Ising network of seven spins with a uniform cavity mode

With Pauli matrices X, Y, Z, and no cut-off on the quanta, whose energy is the unit,
H = h + a†a + gV(a + a†), g = 0.2,
h = X₁ + X₂ + X₃ + X₄ + X₅ + X₆ + X₇ + Z₁Z₂ + Z₂Z₃ + Z₂Z₆ + Z₃Z₄ + Z₄Z₅ + Z₅Z₆ + Z₆Z₇,
V = Z₁ + Z₂ + Z₃ + Z₄ + Z₅ + Z₆ + Z₇.
Enclose the lowest energy E.

Bounds are rounded outwards (lower ones down, upper ones up). Gaps come from the printed numbers.

h has the lowest level −8.7101. With |A|² = A†A, dropping |a + gV|² leaves h − 0.04V² ≥ −8.842, where
V² = 7 + 2(Z₁Z₂ + Z₁Z₃ + Z₁Z₄ + Z₁Z₅ + Z₁Z₆ + Z₁Z₇ + Z₂Z₃ + Z₂Z₄ + Z₂Z₅ + Z₂Z₆ + Z₂Z₇ + Z₃Z₄ + Z₃Z₅ + Z₃Z₆ + Z₃Z₇ + Z₄Z₅ + Z₄Z₆ + Z₄Z₇ + Z₅Z₆ + Z₅Z₇ + Z₆Z₇).
The bound ignores the commutators
C = [h, V] = −2i(Y₁ + Y₂ + Y₃ + Y₄ + Y₅ + Y₆ + Y₇),
D = [V, C] = −4(X₁ + X₂ + X₃ + X₄ + X₅ + X₆ + X₇),
C†C = 28 + 8(Y₁Y₂ + Y₁Y₃ + Y₁Y₄ + Y₁Y₅ + Y₁Y₆ + Y₁Y₇ + Y₂Y₃ + Y₂Y₄ + Y₂Y₅ + Y₂Y₆ + Y₂Y₇ + Y₃Y₄ + Y₃Y₅ + Y₃Y₆ + Y₃Y₇ + Y₄Y₅ + Y₄Y₆ + Y₄Y₇ + Y₅Y₆ + Y₅Y₇ + Y₆Y₇).

Eigenstates have ⟨[H, Va]⟩ = ⟨(C − V)a − gV²⟩ = 0. Adding cg times this and its adjoint turns the square into |a + g(1 − c)V − gcC|², and leaves h − g²[(1 + c²)V² − c(1 − c)D + c²C†C]. Its lowest level, a lower bound on E for any c, is at least −8.804 at c = 0.05, −8.779 at 0.1, −8.768 at 0.15, −8.770 at 0.2 and −8.786 at 0.25 (near the best of eleven values tried, 50 ms in all). For c = 0.15 the operator is
h − 0.0409V² + 0.0051D − 0.0009C†C = −0.3115 + 0.9796(X₁ + X₂ + X₃ + X₄ + X₅ + X₆ + X₇) − 0.0072(Y₁Y₂ + Y₁Y₃ + Y₁Y₄ + Y₁Y₅ + Y₁Y₆ + Y₁Y₇ + Y₂Y₃ + Y₂Y₄ + Y₂Y₅ + Y₂Y₆ + Y₂Y₇ + Y₃Y₄ + Y₃Y₅ + Y₃Y₆ + Y₃Y₇ + Y₄Y₅ + Y₄Y₆ + Y₄Y₇ + Y₅Y₆ + Y₅Y₇ + Y₆Y₇) + 0.9182(Z₁Z₂ + Z₂Z₃ + Z₂Z₆ + Z₃Z₄ + Z₄Z₅ + Z₅Z₆ + Z₆Z₇) − 0.0818(Z₁Z₃ + Z₁Z₄ + Z₁Z₅ + Z₁Z₆ + Z₁Z₇ + Z₂Z₄ + Z₂Z₅ + Z₂Z₇ + Z₃Z₅ + Z₃Z₆ + Z₃Z₇ + Z₄Z₆ + Z₄Z₇ + Z₅Z₇).

The adiabatic bound works with the coordinate q = (a + a†)/2 instead. The zero-point energy of an oscillator of frequency κ gives a†a ≥ (1 − κ²)q² − (1 − κ)/2, and what is left can be minimized at each q. The lowest level of h + 0.4qV is concave in q, so it lies above its chords, and its slope is at most 2.8 in size. At q = 0, ±0.2, …, ±1.6 it is at least −8.711, −8.717, −8.737, −8.771, −8.817, −8.877, −8.95, −9.035, −9.132. With κ = 0.7 the worst piece is −8.711 − 0.03q + 0.51q² − 0.15, at q ≈ 0.029, so E ≥ −8.862. A finer and wider grid gives −8.761 at κ = 0.9, and a coherent state at q = 0 gives E ≤ −8.710.

Ritz gives −8.7401 with 1 quantum, −8.741532 with 2 and −8.7416097 with 4. From below, E ≥ x if every 128×128 pivot Fₙ = h + n − x − (n + 1)g²VFₙ₊₁⁻¹V is positive, where a completed square shows Fₙ ≥ n/2 for large n. With that and Ritz at 19 quanta, E is in [−8.7416099, −8.7416098] (0.5 s). Relative to the shift from h's level (≈ 0.0315) the gaps are 319% (square), 84% (commutator) and 62% (adiabatic).

uncertified means | h | V² | D | C†C
lowest level at c = 0 | −8.70 | 3.43 | 22.33 | 40.14
at c = 0.15 | −8.71 | 3.34 | 22.15 | 40.78
Ritz state, with ⟨a†a⟩ ≈ 0.010 | −8.69 | 3.24 | 21.98 | 42.24

As g varies, with the lower bounds on the left:
g | square | commutator (c) | adiabatic (κ) | E | coherent state
0.05 | −8.718 | −8.714 (0.15) | −8.714 (0.993) | [−8.712, −8.711] | −8.710
0.1 | −8.742 | −8.724 (0.15) | −8.726 (0.97) | [−8.718, −8.717] | −8.710
0.15 | −8.783 | −8.742 (0.15) | −8.736 (0.95) | [−8.728, −8.727] | −8.710
0.2 | −8.842 | −8.768 (0.15) | −8.761 (0.9) | [−8.742, −8.741] | −8.710
0.3 | −9.025 | −8.849 (0.15) | −8.824 (0.8) | [−8.787, −8.786] | −8.710
0.4 | −9.339 | −8.987 (0.2) | −8.926 (0.6) | [−8.866, −8.865] | −8.710